Counting the bound states of the well e^(−r)/√r

In the continuum in three dimensions, H = −∇² + V(r) (ħ = 1, mass ½), with V(r) = −250e^(−r)/√r. For E = 0, −40 and −100, limit the number N(ℓ) of levels below E with angular momentum ℓ, and the total Σ(2ℓ + 1)N(ℓ).

Limits and their constants are rounded outwards to the digits shown (lower ones down, upper ones up), before being turned into whole counts. The tables' limits and the percentages come from the printed numbers.

In t = ln r, N(ℓ) counts the levels of −d²/dt² − q below −λ², where λ = ℓ + ½ and q = r²(E − V). At E = 0, q = 250r^(3/2) e^(−r), which peaks at r ≈ 1.5. As q ≤ 102.48 ≤ 10.5², only ℓ ≤ 9 can count (Hardy). Each nodal interval needs its own share of ∫q₊^p dt, where q₊ = max(q, 0) (Bargmann for p = 1, otherwise Glaser–Martin–Grosse–Thirring):
∫q₊ dt = 125√π ≈ 221.56, times 1/2, gives N ≤ 110.8/λ
∫q₊² dt = 15625, times 3/16, gives N ≤ 2930/λ³
∫q₊⁴ dt = 3662109375/32 ≈ 1.1444×10⁸, times 945/8192, gives N ≤ 13210000/λ⁷
∫√q₊ dt ≈ 32.586, times 2/π, gives N ≤ 20.75, as V is monotonic (Calogero–Cohn)
Solvable wells in t, with y ∝ r^b, give both limits. Morse's c + A(2y − y²) has ⌈(√A − √(λ² − c))/|b| − ½⌉ levels. Pöschl and Teller's c + Ay/(1 + y)² has ⌈(√(A + b²/4) − 2√(λ² − c))/b − ½⌉ levels. A negative count means none. Interval arithmetic proves:
(a) Aimed at ℓ = 6, y = √(r/1.6) allows q ≥ −108.1 + 200(2y − y²), so N ≥ ⌈27.784 − 2√(λ² + 108.1)⌉.
(b) Aimed at ℓ = 0, y = r/1.9 allows q ≥ −2.37 + 92(2y − y²), so N ≥ ⌈9.091 − √(λ² + 2.37)⌉.
(c) Aimed at ℓ = 6, y = (r/1.4)² allows q ≤ 18.32 + 352y/(1 + y)², so N ≤ ⌈8.895 − √(λ² − 18.32)⌉ for λ² > 18.32.
(d) Aimed at ℓ = 0, y = (r/1.3)^(3/2) allows q ≤ 440y/(1 + y)², so N ≤ ⌈13.494 − 4λ/3⌉.
The table has the three integral limits that depend on λ, which are to be rounded down, and the lettered ones, which are to be rounded up. Then come the range that all the limits prove, Calogero and Cohn's included, and the true N from a validated node count.
ℓ | p=1 | p=2 | p=4 | (a) | (b) | (c) | (d) | proved | N
0 | 221.6 | 23500 | 1700000000 | 6.96 | 7.47 | none | 12.83 | 8–13 | 10
1 | 73.9 | 869 | 774000 | 6.77 | 6.94 | none | 11.50 | 7–12 | 9
2 | 44.4 | 188 | 21700 | 6.39 | 6.15 | none | 10.17 | 7–11 | 8
3 | 31.7 | 68.4 | 2060 | 5.84 | 5.26 | none | 8.83 | 6–9 | 7
4 | 24.7 | 32.2 | 354 | 5.12 | 4.33 | 7.51 | 7.50 | 6–8 | 6
5 | 20.2 | 17.7 | 86.8 | 4.25 | 3.37 | 5.45 | 6.17 | 5–6 | 5
6 | 17.1 | 10.7 | 26.95 | 3.26 | 2.41 | 4.01 | 4.83 | 4–5 | 4
7 | 14.8 | 6.95 | 9.90 | 2.14 | 1.43 | 2.74 | 3.50 | 3 | 3
8 | 13.1 | 4.78 | 4.13 | 0.92 | 0.45 | 1.56 | 2.17 | 1–2 | 2
9 | 11.7 | 3.42 | 1.90 | −0.39 | −0.54 | 0.42 | 0.83 | 0–1 | 1
The total, 385, is bracketed by 8 + 21 + 35 + 42 + 54 + 55 + 52 + 45 + 17 = 329 and 13 + 36 + 55 + 63 + 72 + 66 + 65 + 45 + 34 + 19 = 468. For ℓ ≤ 9, Bargmann alone allows 2174, and all the integrals 994. Numerically, as λ rises from ½, N drops at λ ≈ 1.1073, 2.1894, 3.2185, 4.2094, 5.1711, 6.1093, 7.0283, 7.9309, 8.8194 and 9.6958. These have Σλ ≈ 55.4794 and Σλ³ ≈ 2929.58, which are 50% and 99.99% of their Lieb–Thirring limits, 110.8 and 2930.

At E = −40, q = 250r^(3/2) e^(−r) − 40r², which peaks at r ≈ 0.83 and vanishes at 1.60. As q ≤ 54.88 ≤ 7.5², only ℓ ≤ 6 can count. The integrals are about 90.197, 3397.5, 7141300 and 18.348, so N ≤ 45.10/λ, 637.1/λ³, 823800/λ⁷ and 11.69.
(a) Aimed at ℓ = 4, y = r/0.83 allows q ≥ −13.76 + 68(2y − y²), so N ≥ ⌈7.746 − √(λ² + 13.76)⌉.
(b) Aimed at ℓ = 0, y = (r/0.89)^(5/4) allows q ≥ −0.28 + 52(2y − y²), so N ≥ ⌈5.268 − 4√(λ² + 0.28)/5⌉.
(c) Aimed at ℓ = 4, y = (r/0.73)^(5/2) allows q ≤ 10.06 + 196y/(1 + y)², so N ≤ ⌈5.123 − 4√(λ² − 10.06)/5⌉ for λ² > 10.06.
(d) Aimed at ℓ = 0, y = r/1.5 allows q ≤ 79(2y − y²), so N ≤ ⌈8.389 − λ⌉.
ℓ | p=1 | p=2 | p=4 | (a) | (b) | (c) | (d) | proved | N
0 | 90.2 | 5100 | 106000000 | 4.003 | 4.68 | none | 7.89 | 5–8 | 6
1 | 30.1 | 189 | 48300 | 3.74 | 3.99 | none | 6.89 | 4–7 | 5
2 | 18.1 | 40.8 | 1350 | 3.27 | 3.22 | none | 5.89 | 4–6 | 4
3 | 12.9 | 14.9 | 129 | 2.64 | 2.43 | 3.94 | 4.89 | 3–4 | 3
4 | 10.1 | 6.992 | 22.1 | 1.91 | 1.64 | 2.57 | 3.89 | 2–3 | 2
5 | 8.20 | 3.83 | 5.42 | 1.11 | 0.84 | 1.53 | 2.89 | 2 | 2
6 | 6.94 | 2.32 | 1.69 | 0.26 | 0.05 | 0.59 | 1.89 | 1 | 1
The total, 115, is bracketed by 5 + 12 + 20 + 21 + 18 + 22 + 13 = 111 and 8 + 21 + 30 + 28 + 27 + 22 + 13 = 149.

At E = −100, q = 250r^(3/2) e^(−r) − 100r², which peaks at r ≈ 0.52 and vanishes at 0.945. As q ≤ 28.7 ≤ 5.5², only ℓ ≤ 4 can count. The integrals are about 44.958, 877.53, 501380 and 12.796, so N ≤ 22.48/λ, 164.6/λ³, 57840/λ⁷ and 8.15.
(a) Aimed at ℓ = 0, y = (r/0.52)^(5/4) allows q ≥ −0.56 + 28(2y − y²), so N ≥ ⌈3.733 − 4√(λ² + 0.56)/5⌉.
(b) Aimed at ℓ = 3, y = (r/0.46)³ allows q ≤ 7.61 + 96y/(1 + y)², so N ≤ ⌈2.805 − 2√(λ² − 7.61)/3⌉ for λ² > 7.61.
(c) Aimed at ℓ = 0, y = r/0.57 allows q ≤ 30(2y − y²), so N ≤ ⌈4.978 − λ⌉.
ℓ | p=1 | p=2 | p=4 | (a) | (b) | (c) | proved | N
0 | 44.96 | 1320 | 7410000 | 3.01 | none | 4.48 | 4–5 | 4
1 | 14.99 | 48.8 | 3390 | 2.39 | none | 3.48 | 3–4 | 3
2 | 8.992 | 10.6 | 94.8 | 1.64 | none | 2.48 | 2–3 | 2
3 | 6.43 | 3.84 | 8.99 | 0.86 | 1.37 | 1.48 | 1–2 | 1
4 | 4.996 | 1.81 | 1.55 | 0.08 | 0.44 | 0.48 | 1 | 1
The total, 39, is bracketed by 4 + 9 + 10 + 7 + 9 = 39 and 5 + 12 + 15 + 14 + 9 = 55.